Barta bounds for the even (1,0) level of charges 3 and 1 in a plane at R = 0.6

An electron in ℝ² has H = −½Δ − 3/r_A − 1/r_B in atomic units, with A and B fixed 0.6 apart. With ξ = (r_A+r_B)/0.6 and η = (r_B−r_A)/0.6, the even (1,0) state is f(ξ)g(η), where f has one node and g has no node. We enclose its energy E without any integral.

Bounds are rounded outwards (lower ones down, upper ones up). Gaps come from the printed bounds.

For E = −(50/9)p², 2r_Ar_B(H−E) acts on fg as the sum of
X = −(ξ²−1)∂² − ξ∂ + p²(ξ²−1) − 2.4ξ and Y = −(1−η²)∂² + η∂ + p²(1−η²) − 1.2η.
X's second eigenvalue α and Y's lowest β grow with p and cancel at this level, so α + β ≥ 0 at some p proves E ≥ −(50/9)p². Barta's inequality, applied between the nodes, keeps them within the ranges of Xf/f and Yg/g for trial functions with the right numbers of nodes. These ratios have poles unless Xf and Yg vanish at the nodes.

From below, take p = 0.7075, t = (ξ−1)/(ξ+1) in [0,1), and f = (ξ+1)^(1.197) e^(−0.7075ξ)h(t). Then Xf/f has the term (1.415×1.697 − 2.4)ξ ≥ 0.001255, and the rest is −2.2923 − 0.8343t − [t(1−t)²h″ + (0.5 − 2.436t − 0.894t²)h′]/h. Put h = (t−0.1907)exp(∫v dt) with v = ℓ + (t−0.1907)(−0.002), where ℓ ≈ −0.0118 has the least degree that makes Xf vanish at 0.1907. That makes the rest
0.3354 − 0.0038t − 0.0033t² + 0.0042t³ − (4×10⁻⁵)t⁴ − (4×10⁻⁶)t⁵,
whose turning and end values are 0.3354 at t = 0, 0.3323 at 0.88 and 0.3324 at 1. Adding the ξ term's 0.001255, α ≥ 0.333.
Put g = exp(∫v dη) with v = 0.946 − 0.078η. Then Yg/g = 0.5006 − 1.2η − 0.5006η² − (1−η²)(0.8169 − 0.1476η + 0.0061η²) + η(0.946 − 0.078η)
= −0.3164 − 0.1064η + 0.2323η² − 0.1476η³ + 0.0061η⁴,
whose turning and end values are 0.1760 at η = −1, −0.3314 at 0.33, −0.3258 at 0.77 and −0.3320 at 1. So β ≥ −0.332, α + β ≥ 0.001, and E ≥ −(50/9)(0.7075)² ≥ −2.781. Here and below, coefficients are shown rounded, but each step and value uses the exact ones.

From above, take p = 0.69, and f = (ξ+1)^(1.23) e^(−0.69ξ)h(t). Then Xf/f has the term (1.38×1.73 − 2.4)ξ ≤ −0.0126, and the rest is −2.312 − 0.898t − [t(1−t)²h″ + (0.5 − 2.3t − 0.96t²)h′]/h. Put h = (t−0.201)exp(∫v dt) with v ≈ 0.004, which makes Xf vanish at 0.201. That makes the rest
0.173 + 0.087t − 0.004t² − (2×10⁻⁵)t³,
which runs from 0.173 at t = 0 to 0.256 at 1. Adding the ξ term's −0.0126, α ≤ 0.25.
Put g = exp(∫v dη) with v = 1.18 − 0.27η. Then Yg/g = 0.476 − 1.2η − 0.476η² − (1−η²)(1.122 − 0.637η + 0.073η²) + η(1.18 − 0.27η)
= −0.646 + 0.617η + 0.303η² − 0.637η³ + 0.073η⁴,
whose turning and end values are −0.250 at η = −1, −0.803 at −0.42, −0.255 at 0.81 and −0.290 at 1. So β ≤ −0.25, α + β ≤ 0, and E ≤ −(50/9)(0.69)² ≤ −2.64.

At p = 0.7075, α's floor 0.333 becomes −0.04 with the node 0.1907 at 0.1807, 0.15 with the node 0.1907 at 0.2007 and 0.334 without the coefficient −0.002. At p = 0.7075, β's floor −0.332 becomes −1.28 without the coefficient 0.946 and −0.44 without the coefficient −0.078. A floor can rise here because the certificate's numbers were rounded. Without (ξ+1)^(1.197), Xf/f would fall like −1.6925ξ and give no bound.

Tuning p, the nodes and the polynomials in the two exponents, of the listed degrees in t and η, gives these bounds on E. It starts from a fit to the finite-difference results below. The slack is how far the floors lie under α and β at the true p.
degrees | lower | upper | gap/(−E) | slack under α, β | time
1, 0 | −3.59 | −1.70 | 68% | 0.0008, 0.9 | 40 ms
1, 1 | −2.80 | −2.51 | 10% | 0.0008, 0.04 | 60 ms
2, 2 | −2.777 | −2.709 | 2.5% | 2×10⁻⁵, 0.02 | 60 ms
2, 3 | −2.770 | −2.751 | 0.69% | 2×10⁻⁵, 0.006 | 70 ms
3, 4 | −2.7669 | −2.7614 | 0.20% | 3×10⁻⁶, 0.002 | 70 ms
4, 6 | −2.76526 | −2.76465 | 0.022% | <10⁻⁶, 0.0004 | 0.1 s
5, 8 | −2.765012 | −2.764945 | 0.0024% | <10⁻⁶, 4×10⁻⁵ | 90 ms

Finite differences, uncertified, give E ≈ −2.76498 and α = −β ≈ 0.3177, with f vanishing at t ≈ 0.192. At degree 2, the best Yg/g touches its floor at 0.32 (weight 0.43) and 1.00 (weight 0.57), the weights being the Lagrange multipliers of the search for the highest floor. As a distribution these have ⟨η⟩ = 0.71 and ⟨η²⟩ = 0.61, against the true 0.69 and 0.64.